Lower bounds from smaller clusters, for a biexciton with hole masses 2 and 1 and electron masses 5 and 2 in a plane

Four point charges move in a continuous plane, with H = Σ pᵢ²/2mᵢ + Σᵢ<ⱼ qᵢqⱼ/rᵢⱼ and ħ = 1. Particles 1 to 4 have charges −1, +1, −1, +1 and masses 5, 2, 2, 1. E is the bottom of the spectrum, at zero total momentum. Labels such as 12 name groups of particles. Bound E by splitting H.

Bounds are rounded outwards (lower ones down, upper ones up). Gaps, and percentages of them, come from the printed numbers.

If H is split into pieces, E is at least the sum of their ground energies. An attraction −g/r with kinetic energy νk²/2, where the momentum k is conjugate to the separation, has the ground energy −2g²/ν. An isolated pair has ν = 1/mᵢ + 1/mⱼ:
attracting pairs | g | ν | energy alone
12 | 1 | 0.7 | −20/7
14 | 1 | 1.2 | −5/3
23 | 1 | 1 | −2
34 | 1 | 1.5 | −4/3

Drop the repulsions (13, 24) and divide each particle's kinetic energy equally among its attractions. Rounded down, the pairs get ν₁₂ = 0.35; ν₁₄ = 0.6; ν₂₃ = 0.5; ν₃₄ = 0.75, so E ≥ −2[1/0.35 + 1/0.6 + 1/0.5 + 1/0.75] ≥ −15.715. Better, particle 1 gives 0.77 to 12 and 0.23 to 14; 2 gives 0.79 to 12 and 0.21 to 23; 3 gives 0.89 to 23 and 0.11 to 34; 4 gives 0.5 to 14 and 0.5 to 34. Then ν₁₂ = 0.549; ν₁₄ = 0.546; ν₂₃ = 0.55; ν₃₄ = 0.555, and E ≥ −2[1/0.549 + 1/0.546 + 1/0.55 + 1/0.555] ≥ −14.546.

At zero total momentum p₁ can be eliminated, and any combination Σcₙpₙ with cⱼ − cᵢ = 1 (and c₁ = 0) is conjugate to the separation of i and j. A semidefinite program picks
k₁₂ = p₂ + 0.493p₃ + 0.286p₄, ν₁₂ = 0.593
k₁₄ = 0.15p₂ + 0.298p₃ + p₄, ν₁₄ = 0.818
k₂₃ = −0.331p₂ + 0.669p₃ + 0.184p₄, ν₂₃ = 0.734
k₃₄ = −0.091p₂ − 0.415p₃ + 0.585p₄, ν₃₄ = 0.897
To three decimals, Σνk² is 0.699p₂² + 0.7p₃² + 1.198p₄² + 0.401p₂·p₃ + 0.4p₂·p₄ + 0.4p₃·p₄, and twice the kinetic energy is 0.7p₂² + 0.7p₃² + 1.2p₄² + 0.4p₂·p₃ + 0.4p₂·p₄ + 0.4p₃·p₄. Unrounded, the latter minus the former is positive semidefinite. So E ≥ −2[1/0.593 + 1/0.818 + 1/0.734 + 1/0.897] ≥ −10.773.

A triple can also keep part of a repulsion. Each takes a positive part of the kinetic form, which fixes its three ν (rounded here, with their shares of the isolated values; the rest of each is spent in triples that lack that pair). Its energy is at least inf (hφ)/φ for its Hamiltonian h and any φ > 0 (Barta). Here log φ is a polynomial of 255 terms in compactified distances, and Bernstein expansions verify the infimum. With optimized shares:
124: potential −0.45/r₁₂ − 0.66/r₁₄ + 0.65/r₂₄, with ν₁₂ = 0.2937 (42%), ν₁₄ = 0.5804 (48%), ν₂₄ = 0.2846 (19%). Its pair 14 alone would have −1.501, and the triple is above −1.5248.
123: potential −0.55/r₁₂ − 0.75/r₂₃ + 0.72/r₁₃, with ν₁₂ = 0.3963 (57%), ν₂₃ = 0.6819 (68%), ν₁₃ = 0.1497 (21%). Its pair 23 alone would have −1.650, and the triple is above −1.8566, by a smaller φ of 107 terms.
234: potential −0.25/r₂₃ − 0.52/r₃₄ + 0.35/r₂₄, with ν₂₃ = 0.2483 (25%), ν₃₄ = 0.6417 (43%), ν₂₄ = 0.1420 (9.5%). Its pair 34 alone would have −0.8428, and the triple is above −0.8599.
134: potential −0.34/r₁₄ − 0.48/r₃₄ + 0.28/r₁₃, with ν₁₄ = 0.4840 (40%), ν₃₄ = 0.6710 (45%), ν₁₃ = 0.0611 (8.7%). Its pair 34 alone would have −0.6867, and the triple is above −0.9656, by a smaller φ of 71 terms.
So E ≥ −1.5248 − 1.8566 − 0.8599 − 0.9656 ≥ −5.207.

From above, 200 correlated Gaussians give E ≤ −4.393, in ball arithmetic. Relative to that energy:
pieces | E ≥ | gap | seconds
pairs, equal shares | −15.715 | 258% | –
pairs, tuned shares | −14.546 | 231% | –
pairs, mixed momenta | −10.773 | 145% | 0.03
triples | −5.207 | 19% | 300
Thus −5.207 ≤ E ≤ −4.393, from the row for triples. Triples close 87% of the gap that pairs leave.

The rest is uncertified. The triples' own trial energies add up to −5.028, so up to about 22% of their gap comes from bounding them, and the rest from the splitting. With the repulsions dropped, the best triples would give about −10.3. In the Gaussian state the repulsion is 1.63 (13) and 1.55 (24), or 50% of the pairs' gap of 6.380. Each triple's mean in that state exceeds its bound. The last column is the loss, relative to |E|, of the best splitting without that triple and its copies.
triple | mean | excess, over all copies | loss without it
124 | −1.2995 | 0.2253 | 14%
123 | −1.6515 | 0.2051 | 25%
234 | −0.6798 | 0.1801 | 6.9%
134 | −0.7627 | 0.2029 | 5.6%

The relaxations' optimal ⟨1/r⟩, beside the Gaussian state's:
pairs | coupling | pairs' optimum | triples' optimum | Gaussians
12 | −1 | 6.75 | 4.4 | 4.90
13 | +1 | dropped | 1.5 | 1.63
14 | −1 | 4.89 | 2.8 | 2.16
23 | −1 | 5.45 | 3.0 | 2.43
24 | +1 | dropped | 1.3 | 1.55
34 | −1 | 4.46 | 2.7 | 2.47